Bounds from concavity in the ionic t–V model on the chain at n = 1/3

Spinless fermions move on an infinite one-dimensional lattice with sites A and B in each cell. Each cell's bonds, with the far end's cell offset in brackets, are A–B, B–A(1). Each site has two bonds.

  H = Σ_bonds [−t T_ij + V n_i n_j] + Σ_sites ε n_i,

with T_ij = c†_i c_j + h.c. and n_i = c†_i c_i. Here t = 1 and V = 4; ε = −1 on A; ε = 1 on B. There are n = 1/3 fermions per site, or 2/3 per cell, and e is the ground-state energy per site. What do energy bounds at other values of V prove about w = ⟨∂H/∂V⟩ per site, in any ground state at V = 4?

Bounds on e and w are rounded outwards (lower ones down, upper ones up). Gaps come from the printed numbers.

Here w = ⟨n_i n_j⟩, averaged over equivalent terms. The ground state at V = 4 is a trial state at any other V, so e(V) ≤ e(4) + (V − 4)w. A lower bound at a larger V therefore limits w from below, and one at a smaller V from above.

Lower bounds come from Anderson's argument. In a symmetry-averaged state equivalent terms have equal means, so one cell of H − μ Σ n_i has the same mean as any cluster operator h with the same total coefficient for each type of term. That mean is at least the lowest level of h over all particle numbers. The coefficients are optimized on the sites A0 B0 A1 B1 A2 B2, and then on A0 B0 A1 B1 A2 B2 A3 B3 A4 B4 A5 B5 A6, there with T_ij and n_i n_j allowed on further pairs, in 4 s a point. Sites are named by position, so B1 is site B of cell 1. Upper bounds are from matrix-product states of bond dimension up to 56. The gap between the two is given relative to the energy that the upper bound gains over uncorrelated sites, filled at random so as to minimize just the on-site terms.

At V = 4, with sites numbered from 1 as listed, the coefficients on six sites, at μ = −0.8, round to
  h = −0.3 T_12 − 0.51 T_23 − 0.62 T_34 − 0.57 T_45 + 1.59 n_1 n_2 + 1.53 n_2 n_3 + 2.5 n_3 n_4 + 1.89 n_4 n_5 + 0.49 n_5 n_6 − 0.04 n_1 − 0.1 n_3 − 0.06 n_5 + 0.75 n_2 + 1.17 n_4 − 0.12 n_6.
With 0, 1, 2, … fermions the lowest levels are about 0.00, −0.63, −0.711, −0.699, −0.17, 3.74, 9.60. The proved minimum gives e ≥ [−0.7113 − 0.8 × 2/3]/2 ≥ −0.6224. A separate certificate, not shown, has less rounded coefficients, and its own minimum over all particle numbers gives −0.6221.

At V = 8, the coefficients on six sites, at μ = −0.542, round to
  h = −0.23 T_12 − 0.471 T_23 − 0.656 T_34 − 0.643 T_45 + 2.929 n_1 n_2 + 2.624 n_2 n_3 + 5.241 n_3 n_4 + 4.059 n_4 n_5 + 1.147 n_5 n_6 − 0.084 n_1 − 0.225 n_3 − 0.149 n_5 + 0.549 n_2 + 1.158 n_4 − 0.165 n_6.
The levels are about 0.00, −0.76, −0.852, −0.844, 0.30, 6.41, 17.08. The proved minimum gives e ≥ [−0.8522 − 0.542 × 2/3]/2 ≥ −0.6068. A separate certificate with less rounded coefficients gives −0.6067.

The table's other lower bounds, including all those on 13 sites, come from separate certificates that are not shown. Unless stated otherwise, what follows uses the better lower bound in each row.
V | lower bound, 6 sites | lower bound, 13 sites | upper bound | uncorrelated sites | gap
0 | −0.6667 | −0.6495 | – | – | –
1 | −0.6495 | −0.6293 | – | – | –
2 | −0.6375 | −0.6154 | −0.6117 | −0.3333 | 1.3%
3 | −0.6287 | −0.6053 | – | – | –
4 | −0.6221 | −0.5978 | −0.5938 | −0.3333 | 1.5%
6 | −0.6129 | −0.5875 | – | – | –
8 | −0.6067 | −0.5807 | −0.5763 | −0.3333 | 1.8%
12 | −0.5992 | −0.5725 | – | – | –
16 | −0.5947 | −0.5677 | – | – | –

The chords from V = 4 are:
  to 0: w ≤ (−0.5938 + 0.6495)/4 ≤ 0.014
  to 1: w ≤ (−0.5938 + 0.6293)/3 ≤ 0.012
  to 2: w ≤ (−0.5938 + 0.6154)/2 ≤ 0.011
  to 3: w ≤ (−0.5938 + 0.6053) ≤ 0.012
  to 6: w ≥ (−0.5875 + 0.5938)/2 ≥ 0.003
  to 8: w ≥ (−0.5807 + 0.5938)/4 ≥ 0.003
  to 12: w ≥ (−0.5725 + 0.5938)/8 ≥ 0.002
  to 16: w ≥ (−0.5677 + 0.5938)/12 ≥ 0.002
So 0.003 ≤ w ≤ 0.011, from V = 8 and 2. The trial state has 0.007 (uncertified). With six sites the range is −0.001 to 0.019. The short chord to 3 is not the best, and over so small a step the gap 0.004 amounts to 0.0040 in w.

At V = 2 the best chords go to 4 and 1: w ≥ (−0.5978 + 0.6117)/2 ≥ 0.006 and w ≤ (−0.6117 + 0.6293) ≤ 0.018, against 0.012 in the trial state.
At V = 8 the best chords go to 16 and 4: w ≥ (−0.5677 + 0.5763)/8 ≥ 0.001 and w ≤ (−0.5763 + 0.5978)/4 ≤ 0.006, against 0.003 in the trial state.
These two ranges overlap, so they do not prove that w changes at all. Concavity also fills in the table: e(5) is at least the average of −0.5978 and −0.5875, so at least −0.5927, and at most −0.5938 + 1 × (0.011) ≤ −0.5828.